Is there a gap in a qubit chain with the moves 001 ↔ 100 and 011 ↔ 110?

Each site of an infinite chain has the states |0⟩, |1⟩, and H = Σhᵢ, where hᵢ acts on 3 consecutive sites as P₁ + P₂ + P₃, with orthogonal projectors on
P₁: |001⟩ − 3|100⟩
P₂: |011⟩ + |110⟩
P₃: |111⟩
Bound Δ, the infimum of the positive spectrum over all finite defects and domain walls between zero-energy states.

All bounds are rounded outwards (lower ones down, upper ones up). The percentage width comes from the printed bounds, as does the percentage after “at least”, which is rounded down.

The moves conserve the count N(1). Up to period 3, the repeating patterns on which no term acts are 0 and 01.

Upper bounds. H maps a finite defect in such patterns only to other shapes and positions of it, and any positive level among these is at least Δ (z is the Bloch phase per step, tried at ±1). A search of hundreds of defects for low levels gave these examples:
- …0101 1 1010… only hops, in steps of 2. On it 2H = 4 + z + z⁻¹. At z = −1 this is 1.
- …000 1 000… only hops, in steps of 2. On it 10H = 10 − 3z − 3z⁻¹. At z = 1 this is 2/5.
- …000 1 1010… reaches more than 1000 shapes. Keeping 3, 10, 40, 200, 1000 of them, always adding the narrowest neighbour (widths up to 2, 5, 8, 12, 15), and minimizing ⟨H²⟩/⟨H⟩, which ignores zero modes, gives Δ ≤ 1.03, 0.558, 0.414, 0.3855, 0.3817.

On 4 sites, h₁+h₂ splits the strings on which it acts into connected classes:
0001 0100 (and 1 more with this spectrum): [[1,−3], [−3,9]]/10, eigenvalues 0, 1
0011 0110 1001 1100: [[6,5,−3,0], [5,10,0,5], [−3,0,10,−3], [0,5,−3,14]]/10, characteristic polynomial (x − 1)²(25x² − 50x + 4), eigenvalues (5 − √21)/5, 1 (×2), (5 + √21)/5
0111 1101 (and 1 more with this spectrum): [[3,1], [1,1]]/2, characteristic polynomial 2x² − 4x + 1, eigenvalues (2 − √2)/2, (2 + √2)/2
1111: 2

On 5 sites, h₁+h₂+h₃ has these classes:
00001 00100 10000 (and 1 more with this spectrum): [[1,−3,0], [−3,10,−3], [0,−3,9]]/10, eigenvalues 0, 7/10, 13/10
00010 01000: [[1,−3], [−3,9]]/10, eigenvalues 0, 1
00011 00110 01001 01100 10010 11000: [[6,5,−3,0,0,0], [5,11,0,5,−3,0], [−3,0,10,−3,0,0], [0,5,−3,19,0,5], [0,−3,0,0,10,−3], [0,0,0,5,−3,14]]/10, characteristic polynomial (10x − 7)(x − 1)(10x − 13)(100x³ − 400x² + 391x − 32), eigenvalues 0.0899, 7/10, 1, 13/10, …
00111 01101 10011 10110 11001 11100: [[16,5,−3,0,0,0], [5,10,0,0,5,0], [−3,0,15,5,−3,0], [0,0,5,10,0,5], [0,5,−3,0,15,−3], [0,0,0,5,−3,24]]/10, characteristic polynomial (2x − 3)(200x⁵ − 1500x⁴ + 4114x³ − 5013x² + 2609x − 460), eigenvalues 0.368, 0.669, 3/2, 1.61, …
01011 01110 11010: [[1,1,0], [1,4,1], [0,1,1]]/2, characteristic polynomial (2x − 1)(2x² − 5x + 1), eigenvalues (5 − √17)/4, 1/2, (5 + √17)/4
01111 11011 11110: [[5,1,0], [1,2,1], [0,1,5]]/2, characteristic polynomial (2x − 5)(2x² − 7x + 4), eigenvalues (7 − √17)/4, 5/2, (7 + √17)/4
10111 11101: [[3,1], [1,3]]/2, eigenvalues 1, 2
11111: 3

A short certificate, checked exactly, is M = 0.44{h₁,h₂} + 0.4{h₂,h₃} + 0.16{h₃,h₄} + 0.55{h₁,h₃} + 0.45{h₂,h₄} + {h₁,h₄} + ΣᵢΣ_P aᵢ(P) Pᵢ ≥ 0, where h = ΣP:
projector | a₁, a₂, a₃, a₄ | 1 − Σa
P₁ | 0.2, 0.35, 0.2, 0.07 | 0.18
P₂ | 0.27, 0.15, 0.22, 0.18 | 0.18
P₃ | −0.2, 0.45, 0.37, 0.2 | 0.18
The anticommutators have total weight 1 at each distance up to 3, as in H², and farther terms commute and have products ≥ 0. So the translates of M add up to at most H² − 0.18H, and Δ ≥ 0.18.

Lower bounds. Let εₘ be the least nonzero level of m consecutive terms with open ends. Terms more than 2 apart commute, so their products are ≥ 0, and ‖h‖ ≤ 1. Squaring the block and adding its translates, as Knabe did, then gives Δ ≥ (mεₘ − 2²)/(m − 2), which no length below makes positive. More flexibly, a semidefinite program makes Σᵢⱼhᵢhⱼ/(m − |i − j|) − γΣhᵢ/m + Y⊗1 − 1⊗Y ≥ 0 on the block, where Y acts on the excited states of m − 1 terms, within each class of strings that they connect. Over all translates Y cancels and only distant products are missing, so H² ≥ γH and Δ ≥ γ.
m | largest matrix | εₘ ≥ | in the class of | unknowns in Y | γ | seconds
3 | 6 | 0.0899 | 00011 | 19 | 0.283 | 0.05
4 | 9 | 0.0923 | 000011 | 65 | 0.364 | 0.09
5 | 18 | 0.0922 | 0000011 | 217 | 0.3743 | 0.2
6 | 36 | 0.0922 | 00000011 | 741 | 0.3775 | 0.4
7 | 60 | 0.0921 | 000000011 | 2547 | 0.3783 | 5
8 | 100 | 0.0921 | 0000000011 | – | not run | 0.09
9 | 200 | 0.0921 | 00000000011 | – | not run | 0.2

What mattered at m = 6. Each version of that inequality is limited by a worst block state (uncertified), whose products at distance 0, 1, … add up to about the best γ, in units of its energy. With Y = 0 it has <1, 1, 3, 8, 57, 31% of its energy on successive terms, whereas Y forces equal shares.
version | % of its energy in the leading parts of h | products by distance | γ
Y = 0 | P₂: 76, P₁: 24 | 1.000, −1.258, 0.210, 0.008, ≈0, 0.0001 | none
no products beyond distance 2 | P₁: 61, P₂: 26, P₃: 13 | 1.000, −0.387, −0.262 | 0.350
full | P₁: 65, P₂: 24, P₃: 11 | 1.000, −0.292, −0.340, 0.007, 0.002, 0.001 | 0.3775

So 0.3783 ≤ Δ ≤ 0.3817, a width of 0.89% of the upper bound. The level ε₉ ≤ 0.0922, with ≈0, ≈0, ≈0, <1, 1, 3, 9, 55, 32% of its energy on successive terms, lies at least 75% below Δ: the ends put it inside the bulk gap.